Sharing the kinetic energy among the terms of the potential −4/r + ln r

In the continuum in three dimensions, H = −∇² + V(r) (ħ = 1, mass ½), with V(r) = −4/r + ln r. Bound the lowest level E for ℓ = 0, ℓ = 4 and ℓ = 6 by splitting H into two one-term problems. Errors, in brackets, are relative to the kinetic energy.

Bounds are rounded outwards (lower ones down, upper ones up), and the scaled levels ε are rounded down. Errors come from the printed numbers.

Give each term a share x of T = −∇². The lowest level of a sum is at least the sum of the lowest levels, which by scaling are 16ε/x for −4/r and [ε − ½ ln(1/x)] for ln r. Each ε is the level for coefficients of unit size. It depends on λ, where the centrifugal term is (λ² − ¼)/r². For −1/r, ε = −1/(1 + 2λ)². Validated node counts bound ε from below in the other cases. The best shares make ⟨T⟩ equal in the pieces' own ground states. Next, λ²/r² can have its own shares y, so that a piece's kinetic part is proportional to x(−d²/dr² − 1/(4r²)) + yλ²/r², and its own λ is λ√(y/x). The best y make the pieces agree on ⟨1/r²⟩ too. Moments are uncertified, as is a piece's slack, which is its energy in the true state minus its lowest level. Errors are measured from the middle of the true level's interval.

For ℓ = 0, λ = 0.5, and the true level has −4.52378 < E < −4.52377, ⟨T⟩ ≈ 4.95 and ⟨1/r²⟩ ≈ 9.69. With ε = −0.25 and 1.04433, equal shares give −8.000 + 0.698, or E ≥ −7.31 (56%), and ⟨T⟩ ≈ 16.0 and 1.00. Shares 0.899 and 0.101 give −4.4494 − 0.1020, or E ≥ −4.552 (0.57%), with ⟨T⟩ ≈ 4.95 and 4.95, and ⟨1/r²⟩ ≈ 9.90 and 8.05. With both kinds of share:
term | x | y | own λ | ε | level | ⟨1/r²⟩ | share of slack
−4/r | 0.87 | 0.9318 | 0.51745 | −0.241497 | −4.4413 | 9.70 | 15%
ln r | 0.13 | 0.0682 | 0.36215 | 0.92561 | −0.0945 | 9.70 | 85%
This sums to E ≥ −4.536 (0.25%), so y removes 57% of the error. The radial function exp(−½r/b) has ⟨H⟩ ≈ 0.25/b² − 2/b + 0.922784 + ln b. At b = 0.225 that is 4.93827 − 8.88889 − 0.56887, so E ≤ −4.5194 (0.088%).

For ℓ = 4, λ = 4.5, and the true level has 1.846780 < E < 1.846781, ⟨T⟩ ≈ 0.873 and ⟨1/r²⟩ ≈ 0.0378. With ε = −0.01 and 2.49711, equal shares give −0.3200 + 2.1505, or E ≥ 1.830 (1.9%), and ⟨T⟩ ≈ 0.640 and 1.00. Shares 0.428 and 0.572 give −0.37383 + 2.21780, or E ≥ 1.8439 (0.33%), with ⟨T⟩ ≈ 0.873 and 0.874, and ⟨1/r²⟩ ≈ 0.0388 and 0.0373. With both kinds of share:
term | x | y | own λ | ε | level | ⟨1/r²⟩
−4/r | 0.28 | 0.447 | 5.6857 | −0.00653366 | −0.373352 | 0.0379
ln r | 0.72 | 0.553 | 3.9437 | 2.38427 | 2.220018 | 0.0378
This sums to E ≥ 1.84666 (0.014%), so y removes 96% of the error. The radial function r⁴ exp(−½(r/b)^1.2) has ⟨H⟩ ≈ 0.74429644/b² − 0.6890977/b + 1.8000314 + ln b. At b = 0.923 that is 0.8736602 − 0.7465847 + 1.7199054, so E ≤ 1.84699 (0.024%).

For ℓ = 6, λ = 6.5, and the true level has 2.3758256 < E < 2.3758257, ⟨T⟩ ≈ 0.746 and ⟨1/r²⟩ ≈ 0.0161. With ε = −1/196 and 2.82191, equal shares give −0.1633 + 2.4753, or E ≥ 2.312 (8.6%), and ⟨T⟩ ≈ 0.327 and 1.00. Shares 0.331 and 0.669 give −0.24662 + 2.62092, or E ≥ 2.3743 (0.20%), with ⟨T⟩ ≈ 0.745 and 0.747, and ⟨1/r²⟩ ≈ 0.0164 and 0.0159. With both kinds of share:
term | x | y | own λ | ε | level | ⟨1/r²⟩
−4/r | 0.2 | 0.343 | 8.5123 | −0.00307803 | −0.2462424 | 0.0160
ln r | 0.8 | 0.657 | 5.8905 | 2.73359 | 2.6220182 | 0.0161
This sums to E ≥ 2.375775 (0.0068%), so y removes 97% of the error. The radial function r⁶ exp(−½(r/b)^1.3) has ⟨H⟩ ≈ 1.292314/b² − 0.64806777/b + 1.84748242 + ln b. At b = 1.32 that is 0.7416862 − 0.4909604 + 2.1251142, so E ≤ 2.375840 (0.0019%).